Ground-state conditions that use the Hamiltonian: 8 electrons in 6 orbitals of cytosine with its N1–C2 bond stretched to 3.00 Å

Cytosine (C₄H₅N₃O, SMILES Nc1cc[nH]c(=O)n1, with its heavy atoms numbered from the left), with its N1–C2 bond stretched from 1.35 to 3.00 Å. Bond lengths in Å: C6–O 1.21; C2–N8 1.31. We keep 8 electrons in 6 atom-centred combinations of RHF/6-31G orbitals, and freeze the other 50. They are 1 = sp(O), 2 = p(C6), 3 = p(O), 4 = p(N1), 5 = p(C2), 6 = p(N8).

H = Σ h_pq E_pq + ½ Σ (pq|rs)(E_pq E_rs − δ_qr E_ps), where E_pq = a_p†a_q + b_p†b_q, and a and b annihilate up and down electrons. Our bounds are for this finite model, defined by these rounded integrals, with h_pq = h_qp, (pq|rs) = (qp|rs) = (rs|pq) and all others zero. All energies are in millihartree.
h11 = −3414, h22 = −2178, h33 = −3056, h44 = −1634, h55 = −1556, h66 = −2099, h23 = −156, h25 = −46, h26 = −117, h35 = 9, h36 = −1, h45 = −5, h46 = 2, h56 = −160
(11|11) = 873, (11|22) = 318, (11|33) = 743, (11|44) = 84, (11|55) = 139, (11|66) = 203, (22|22) = 623, (22|33) = 362, (22|44) = 103, (22|55) = 215, (22|66) = 333, (33|33) = 803, (33|44) = 87, (33|55) = 149, (33|66) = 220, (44|44) = 647, (44|55) = 166, (44|66) = 137, (55|55) = 568, (55|66) = 331, (66|66) = 720
(12|12) = 3, (13|13) = 118, (23|23) = 5, (25|25) = 1, (26|26) = 4, (56|56) = 5
(11|23) = −12, (11|25) = 3, (11|26) = −7, (11|35) = −3, (11|36) = 7, (22|23) = −2, (22|25) = 8, (22|26) = −11, (22|36) = 1, (22|45) = −1, (33|23) = −5, (33|25) = 3, (33|26) = −8, (33|35) = −3, (33|36) = 7, (44|23) = −1, (44|25) = 1, (44|45) = −1, (44|46) = 1, (44|56) = −1, (55|23) = −4, (55|25) = 6, (55|35) = 1, (55|45) = −3, (55|56) = −8, (66|23) = −3, (66|25) = 9, (66|26) = −11, (66|35) = −2, (66|36) = 9, (66|45) = −1, (66|56) = −9
(12|13) = −9, (13|15) = −1, (13|16) = 1, (23|36) = −1, (26|36) = −1, (26|56) = 1

We want to raise a lower bound on the energy E of the lowest singlet by using that it is an eigenstate, and not just any state. The variational 2-RDM (two-electron reduced density matrix) lower bound, or bootstrap, is a semidefinite program. Its unknowns are the one- and two-body moments (expectation values), and it minimizes ⟨H⟩ under conditions that the true state meets. The moments that it finds, the minimizer, need not be those of any state. They can be taken real, and averaged over spin rotations and the changes of orbitals' signs that leave H unchanged. They obey the sum rules ⟨N⟩ = 8, ⟨E_pq N⟩ = 8⟨E_pq⟩ and ⟨S²⟩ = 0, with ⟨b_p†a_q S₊⟩ = 0 since S₊ = Σ a_p†b_p annihilates a singlet. The usual conditions are ⟨O†O⟩ ≥ 0 for every O that removes two electrons (the P condition), adds two (Q) or moves one (G), and each splits into a singlet and a triplet block by the spin of O. We first tried the removal, attachment and spin-flip conditions below on top of P, Q and G, with thresholds just under the exact ones, but together they closed under 1% of the gap. So, to give them more to do, we start with Q alone. At each step we try further conditions, going on to larger ones, up to a limit, if none gains much. We shortlist them by their results, and from that list keep the cheapest that gains at least two thirds as much as the best.

For orbital 1, say, α1 = a1†a1, β1 = b1†b1, α1′ = 1 − α1, n1 = E11, m1 = 2 − n1, q1 = n1 − 1, S1 is its spin, and z1 and s1 project on zero and single occupation. A configuration lists the number of electrons in each orbital. The upper bound comes from a trial state, here the lowest singlet eigenvector, at −12424.133. Its main configurations, with their weights rounded down, are 211211 29.1%, 202211 17.9%, 211202 17.6%, 202202 13.3%, 212201 5.9%, 221201 3.2%. Numbers are computed in floating point unless they are called proved. Proved bounds are rounded outwards. Unproved energies and gains can be off by 1 in their last digit, as we round them so that they add up. Working uses the printed numbers, an expectation value given without working uses the unrounded moments, and a 0 may be a small number rounded.

If O takes the state into sectors whose energies are all at least E + Δ, then ⟨O†[H, O]⟩ ≥ Δ⟨O†O⟩. With O a combination of single annihilators (removal) or creators (attachment), this is a matrix condition on the two-body moments, as in the extended Koopmans theorem. For spin flips, O is a combination of the a_p†b_q, and we add the same inequality for O†, which cancels the three-body terms.

We need proved thresholds Δ. The trial state proves E ≤ −12424.133, and P, Q and G prove these bounds on the neighbouring sectors, all rounded outwards.
Removing an electron gives a doublet, at least −12078.464. So removal energies are at least −12078.464 − (−12424.133) ≥ 345.
Adding an electron gives a doublet, at least −12294.124. So attachment energies are at least −12294.124 − (−12424.133) ≥ 130.
Flipping a spin gives a triplet, at least −12244.773. So spin-flip energies are at least −12244.773 − (−12424.133) ≥ 179.

Step 1. Q alone gives −12939.096, which leaves a gap of 514.963. We show a few of the moments, rounded, in units of 10⁻³. We mostly pick ones that differ a lot from the trial state's, or that a test below depends on.
moment | meaning | trial state | minimizer
s2 | p(C6) singly occupied | 578 | 1339
s5 | p(C2) singly occupied | 540 | 1657
q2q3 | excess electrons in p(C6) times excess electrons in p(O) | −363 | −931
S2·S5 | spin correlation of p(C6) and p(C2) | 4 | −845
E32 | an electron from p(C6) to p(O) | 826 | 892
E65² | a pair from p(C2) to p(N8) | 234 | −24
E65m5 | an electron from p(C2) to p(N8), times holes in p(C2) | 624 | −37
Against the trial state, the minimizer changes the terms of H that move no electrons by −548.24. Among the others, it saves most on moving an electron from p(C6) to p(O) (−21.41).

The largest Δ at which each condition holds in the trial state is 351 for removal, 150 for attachment and 227 for spin flips, and in the minimizer 357, 384 and −10. That leaves out the eigenvectors of the right-hand side's matrix with eigenvalues under 0.0001.

At each step we search separately for broken removal, attachment and spin-flip inequalities, and reserve up to two numbered tests for them in this step, and up to one in each later step, even if other kinds of test promise more. To find the other numbered tests, we scan thousands of simple inequalities at the minimizer, and pick a few that it breaks, favouring short ones with a large estimated gain.

(1) This tests the energy of flipping a spin in p(C2) and p(N8), with O = 2 a5†b5 − a5†b6 − a6†b5. We write out the commutator's largest terms, with the moments as plain numbers, and add the others last.
⟨[O†, [H, O]]⟩ = ⟨836 E65n6 + 221 s5 − 314 + 314 q5q6 − (1144/3) E65 + (716/3) E65q2 + 116.5 q2q5 + …⟩ = 836(0.6691) + 221(1.6567) − 314 + 314(−0.8909) − (1144/3)(0.7192) + (716/3)(−0.7232) + 116.5(1.3836) + (−113.87) ≈ −67.78
⟨O†O + OO†⟩ = ⟨1 + 4 s5 − q5q6 + (4/3) S5·S6 + 4 E65 − 8 E65m5 − 2 E65²⟩ = 11.6912
With Δ = 179, ⟨[O†, [H, O]]⟩ − Δ⟨O†O + OO†⟩ = −67.78 − 179(11.6912) ≈ −2160.5, which is impossible. The trial state gives 90.73.

(2) X = q2 + q3, the electrons in p(C6) and p(O) less 2, takes integer values, so X² ≥ X.
⟨X⟩ = ⟨q2 + q3⟩ = −341 + 404 = 63
⟨X²⟩ = ⟨2 − s2 − s3 + 2 q2q3⟩ = 2000 − 1339 − 595 + 2(−931) = −1796
⟨½X(X − 1)⟩ = ½(−1796) − ½(63) = −929.5, which is impossible. The trial state gives 7.4.

Erdahl's T1 condition is ⟨O†O + OO†⟩ ≥ 0 for any sum O of products of three annihilators. The three-body terms cancel. Braces limit O to some orbitals. Three sets in braces give the orbitals for each of O's three factors. Doublet or quartet limits O to that spin.
A condition's cost is its number of Lagrange multipliers: one for an equation or inequality, and r(r + 1)/2 for each spin block with r rows, which makes 2034 for P, Q and G. Its least eigenvalue is that of its matrix at the current minimizer, in the moments' units, with a row for each distinct product of operators. Its gain is the rise in the bound when we add it and solve again.
To search for good orbitals for a type of condition, we estimate the gains of many choices, solve with up to three of the most promising, and list the best. Other candidates may just take the orbitals of a numbered test. In all we solve with 15 conditions, and list 12.
condition | cost | least eigenvalue | gain
(2) alone | 1 | – | 307.744
(1) alone | 1 | – | 283.042
(2) for every choice of orbitals | 15 | – | 407.762
removal energies ≥ 345 | 21 | – | 0.000
attachment energies ≥ 130 | 21 | – | 0.000
doublet T1 on {5}{5,6}{2,3,6} | 36 | −997 | 455.127
quartet T1 on {1,2,3,4,5} | 55 | 0 | 0.000
triplet P | 120 | 0 | 0.000
singlet P | 231 | −997 | 497.106
singlet G | 666 | −1995 | 507.647
triplet G | 666 | −998 | 493.525
spin-flip energies ≥ 179 | 666 | – | 451.765
We keep (2) for every choice of orbitals, and the gap falls to 107.201.

Step 2.
moment | meaning | trial state | minimizer
q3 | excess electrons in p(O) | 374 | 148
S2·S5 | spin correlation of p(C6) and p(C2) | 4 | −209
S3·S6 | spin correlation of p(O) and p(N8) | −3 | −169
E62 | an electron from p(C6) to p(N8) | 375 | 532
E52E53 | electrons from p(C6) to p(C2) and from p(O) to p(C2) | −14 | 380

(3) This tests the energy of adding an electron to p(C6) and p(O), with O = a2† + 2 a3†.
⟨O†[H, O]⟩ = ⟨−2150.5 + 1601 s3 − 1142.5 E32n3 + 682 E32 + 988 E32m2 + 1928.75 q3 + 309.5 s2 + …⟩ = −2150.5 + 1601(0.8367) − 1142.5(0.6869) + 682(0.7712) + 988(0.3988) + 1928.75(0.1476) + 309.5(0.8531) + 95.35 ≈ −31.69
⟨O†O⟩ = ⟨5/2 − ½ q2 − 2 q3 − 2 E32⟩ = 0.7357
With Δ = 130, ⟨O†[H, O]⟩ − Δ⟨O†O⟩ = −31.69 − 130(0.7357) ≈ −127.33, which is impossible. The trial state gives 54.74. Mixing in 127.33/182.07 ≈ 70% of the trial state would repair it, so alone it can close at most that much of the gap.

T2 is like T1, but for products of a creator followed by two annihilators.
(4) This tests the amplitude for moving two electrons from p(O) and p(C2) to p(C6) and p(N8) with the T2 operators u = b5†a2a6, v = b3†a5a6 and w = b6†a3a6, writing (u,v) for ⟨u†v + vu†⟩.
(u,u) = ⟨α2β5′α6 + α2′β5α6′⟩ = ⟨β5 − α2β5 + α2α6 − β5α6⟩ = 427 − 297 + 171 − 305 = −4, which is already impossible
(v,v) = ⟨β3′α5α6 + β3α5′α6′⟩ = ⟨β3 − β3α5 − β3α6 + α5α6⟩ = 574 − 251 − 417 + 98 = 4
(w,w) = ⟨α3α6β6′ + α3′α6′β6⟩ = ⟨β6 + α3α6 − α3β6 − α6β6⟩ = 573 + 304 − 417 − 193 = 267
(u,v) = ⟨−a5†b5†b3a2⟩ = −190
(u,w) = ⟨−a2†b6†b5a3⟩ = −235
(v,w) = ⟨−a5†b6†b3a3⟩ = −44
For O = 3u + 2v + 2w, (O,O) = 9(−4) + 4(4) + 4(267) + 12(−190) + 12(−235) + 8(−44) = −4404, which is impossible. The trial state gives 675.

The stability condition is ⟨[O†, [H, O]]⟩ ≥ 0 for every combination O of the E_pq, which keeps N and S and so can't lower the energy.
We solve with 17 conditions, and list 12. From a long list like this one we also drop some at random, but never the best of all.
condition | cost | least eigenvalue | gain
(3) alone | 1 | – | 12.733
(4) alone | 1 | – | 27.284
(4) with any coefficients | 6 | −269 | 40.376
removal energies ≥ 345 | 21 | – | 6.737
attachment energies ≥ 130 | 21 | – | 13.043
doublet T1 on {5,6}{5,6}{2,3,6} | 55 | −371 | 84.572
triplet P | 120 | 0 | 0.000
singlet P | 231 | −913 | 89.344
triplet G | 666 | −906 | 94.003
singlet G | 666 | −690 | 99.885
spin-flip energies ≥ 179 | 666 | – | 54.245
stability condition | 666 | – | 0.000
The last addition has raised the gain of removal energies ≥ 345 from 0.000 to 6.737. We keep doublet T1 on {5,6}{5,6}{2,3,6}, and the gap falls to 22.629.

Step 3.
moment | meaning | trial state | minimizer
q5 | excess electrons in p(C2) | −373 | −311
s2 | p(C6) singly occupied | 578 | 700
S2·S5 | spin correlation of p(C6) and p(C2) | 4 | −32
E62 | an electron from p(C6) to p(N8) | 375 | 424
E54n5 | an electron from p(N1) to p(C2), times electrons in p(C2) | 14 | 139

(5) This tests the energy of removing an electron from p(N1), p(C2) and p(N8), with O = 2 b4 + 2 b5 − b6.
⟨O†[H, O]⟩ = ⟨1138 s5 + 1091.5 E65n6 − 958 E65m5 − 1606.75 q5 − 1465.75 q6 + 305.25 + 1688 E54 + …⟩ = 1138(0.5982) + 1091.5(0.5541) − 958(0.578) − 1606.75(−0.3112) − 1465.75(0.2434) + 305.25 + 1688(0.1635) + 204.07 ≈ 1660.39
⟨O†O⟩ = ⟨13/2 − 2 m4 + 2 q5 + ½ q6 + 4 E54 − 2 E64 − 2 E65⟩ = 5.1688
With Δ = 345, ⟨O†[H, O]⟩ − Δ⟨O†O⟩ = 1660.39 − 345(5.1688) ≈ −122.85, which is impossible. The trial state gives 81.17. So alone it can close at most 122.85/204.02 ≈ 60% of the gap.

(6) This tests the amplitude for moving an electron from p(C6) to p(O) with the P operators u = a2b2, v = a2b3 and w = a3b6.
⟨u†u⟩ = ⟨α2β2⟩ = 41
⟨v†v⟩ = ⟨α2β3⟩ = 339
⟨w†w⟩ = ⟨α3β6⟩ = 423
⟨u†v⟩ = ⟨b3†b2α2⟩ = 141
⟨u†w⟩ = ⟨a3†b6†b2a2⟩ = 98
⟨v†w⟩ = ⟨a3†b6†b3a2⟩ = −62
For O = 4u − 2v − w, ⟨O†O⟩ = 16(41) + 4(339) + 423 − 16(141) − 8(98) + 4(−62) = −853, which is impossible. The trial state gives 240. So alone it can close at most 853/1093 ≈ 78% of the gap.

We solve with 15 conditions, and list 11.
condition | cost | least eigenvalue | gain
(5) alone | 1 | – | 1.220
(6) alone | 1 | – | 2.983
removal energies ≥ 345 | 21 | – | 1.625
attachment energies ≥ 130 | 21 | – | 6.510
doublet T1 on {2,3,6} | 36 | −53 | 11.572
quartet T1 on {1,2,3,4,5} | 55 | 1.8 | 0.000
triplet P | 120 | 0.26 | 0.000
singlet P | 231 | −122 | 14.632
singlet G | 666 | −124 | 17.918
spin-flip energies ≥ 179 | 666 | – | 7.093
triplet G | 666 | −97 | 18.082
We keep singlet P, and the gap falls to 7.997.

Step 4. The unit is now 10⁻⁴.
moment | meaning | trial state | minimizer
m4 | holes in p(N1) | 11 | 42
S2·S5 | spin correlation of p(C6) and p(C2) | 37 | 289
S3·S6 | spin correlation of p(O) and p(N8) | −33 | 249
E62 | an electron from p(C6) to p(N8) | 3748 | 4093
E23E62 | electrons from p(O) to p(C6) and from p(C6) to p(N8) | 3916 | 4140
Against the trial state, the minimizer changes the terms of H that move no electrons by −3.64. Among the others, it saves most on moving an electron from p(C6) to p(N8) (−10.37).

(7) This tests the energy of flipping a spin in p(N1) and p(C2), with O = 20 a4†b4 + a4†b5 + a5†b4.
⟨[O†, [H, O]]⟩ = ⟨342 s5 − 6836 E54n5 + 1696 E54 − 3480 E54q6 + 110 E65 − 88 + (6527/3) E64 + …⟩ = 342(0.5481) − 6836(0.0232) + 1696(0.0633) − 3480(0.0284) + 110(0.8231) − 88 + (6527/3)(−0.036) + 65.95 ≈ 27.55
⟨O†O + OO†⟩ = ⟨1 + 400 m4 − q5 − 800 z4 + m4q5 + (4/3) S4·S5 − 40 E54 + 80 E54m4 − 2 E54²⟩ = 0.5109
With Δ = 179, ⟨[O†, [H, O]]⟩ − Δ⟨O†O + OO†⟩ = 27.55 − 179(0.5109) ≈ −63.9, which is impossible. The trial state gives 67.46. So alone it can close at most 63.9/131.36 ≈ 49% of the gap.

(8) This tests the amplitude for moving an electron from p(O) to p(N8) with the T2 operators u = b2†a2a3, v = b1†a1a3, w = b2†a2a6 and x = b3†a5a6.
(u,u) = ⟨α2β2′α3 + α2′β2α3′⟩ = ⟨β2 − α2β2 + α2α3 − β2α3⟩ = 500
(v,v) = ⟨α1β1′α3 + α1′β1α3′⟩ = ⟨α1′ − α1′β1′ − α1′α3 + β1′α3⟩ = −2, which is already impossible
(w,w) = ⟨α2β2′α6 + α2′β2α6′⟩ = ⟨β2 − α2β2 + α2α6 − β2α6⟩ = 2301
(x,x) = ⟨β3′α5α6 + β3α5′α6′⟩ = ⟨β3 − β3α5 − β3α6 + α5α6⟩ = 487
(u,v) = ⟨−a1†b2†b1a2⟩ = 0
(u,w) = ⟨a6†a3α2 − a6†a3β2⟩ = −1001
(u,x) = 0
(v,w) = 0
(v,x) = 0
(w,x) = ⟨−a5†b2†b3a2⟩ = −520
For O = 2u + v + w + x, (O,O) = 4(500) + (−2) + 2301 + 487 + 4(0) + 4(−1001) + 4(0) + 2(0) + 2(0) + 2(−520) = −258, which is impossible. The trial state gives 129.

We solve with 14 conditions, and list 10.
condition | cost | least eigenvalue | gain
(7) alone | 1 | – | 0.020
(8) with any coefficients | 10 | −45 | 1.298
quartet T1 on {1,2,3,4} | 10 | 719 | 0.000
removal energies ≥ 345 | 21 | – | 0.000
attachment energies ≥ 130 | 21 | – | 0.179
doublet T1 on {3}{2,6}{2,3,5,6} | 55 | −138 | 4.954
triplet P | 120 | 2.8 | 0.000
spin-flip energies ≥ 179 | 666 | – | 0.132
singlet G | 666 | −260 | 5.079
triplet G | 666 | −198 | 4.853
The last addition has cut the gain of removal energies ≥ 345 from 1.625 to 0.000. We keep doublet T1 on {3}{2,6}{2,3,5,6}, and the gap falls to 3.043.

Step 5.
moment | meaning | trial state | minimizer
m4 | holes in p(N1) | 11 | 36
z1 | sp(O) empty | 3 | 11
q2q5 | excess electrons in p(C6) times excess electrons in p(C2) | 743 | 1319
S3·S6 | spin correlation of p(O) and p(N8) | −33 | 53
E62 | an electron from p(C6) to p(N8) | 3748 | 3772

(9) This tests the energy of adding an electron to p(N1), with O = a4†.
⟨O†[H, O]⟩ = ⟨−163 m4 + 4 E54 + 83 m4q5 + 43.5 q3m4 + 51.5 q2m4 − 1.5 E64 − 42 m1m4 + …⟩ = −163(0.0036) + 4(0.0625) + 83(0.0012) + 43.5(0.0018) + 51.5(0.0012) − 1.5(−0.0353) − 42(0.0008) + 0.05 ≈ −0.03
⟨O†O⟩ = ⟨½ m4⟩ = 0.0018
With Δ = 130, ⟨O†[H, O]⟩ − Δ⟨O†O⟩ = −0.03 − 130(0.0018) ≈ −0.26, which is impossible. The trial state gives 0.03.

(10) The spin of p(N1) can couple to sp(O) only while that holds one electron, and S1·S4 is −¾ in a singlet and ¼ in a triplet. So S1·S4 ≥ −¾ s1.
⟨¾ s1 + S1·S4⟩ = ¾(−1) + (−6) = −6.75, which is impossible. The trial state gives 0.

We solve with 14 conditions, and list 10.
condition | cost | least eigenvalue | gain
(9) alone | 1 | – | 0.080
(10) alone | 1 | – | 0.027
attachment energies ≥ 130 | 21 | – | 0.118
doublet T1 on {6}{2,3}{2,3,6} | 21 | −50 | 0.869
removal energies ≥ 345 | 21 | – | 0.000
quartet T1 on {1,2,3,4,5} | 55 | 3.5 | 0.000
triplet P | 120 | 1.5 | 0.000
spin-flip energies ≥ 179 | 666 | – | 0.065
singlet G | 666 | −229 | 1.923
triplet G | 666 | −68 | 0.987
We keep singlet G, and the gap falls to 1.120.

How much does the threshold matter? The least spin-flip energy, from the sectors' lowest eigenvalues, is 226.3. We impose the spin-flip condition with several thresholds, valid or not.
Δ | bound at the start | with our other additions
−21 | −12939.096 | −12425.247
179 | −12487.331 | −12425.236
231 | −12468.187 | −12425.176
256 | −12447.558 | −12393.846
326 | over 100 above the trial state | over 100 above the trial state
From Δ = 256 on, a result lies above the trial state's −12424.133. So a threshold that is only guessed can give a false bound.

T2′ extends T2 by letting each of its two squares add its own single annihilators, on any of the same orbitals, to O.
Our five additions cost 1022. Leaving out each addition in turn would lose 0.000, 0.252, 0.951, 1.798 and 1.923. So (2) for every choice of orbitals could now be dropped. For comparison, P, Q and G leave 1.942 alone, or 0.000 with all of T2′.

For the conditions that we kept, the Lagrange multipliers write H as a constant plus terms with nonnegative expectation values (a sum-of-squares certificate, too long to print). Rounding them and the trial state, checking in exact arithmetic and rounding the result outwards proves −12425.253 ≤ E ≤ −12424.133.
Evaluating the certificate in the trial state shows where the remaining gap is, rounded so as to add up: 0.267 in Q, 0.231 in doublet T1 on {5,6}{5,6}{2,3,6}, 0.146 in singlet P, 0.344 in doublet T1 on {3}{2,6}{2,3,5,6} and 0.132 in singlet G. The other condition has under 0.001.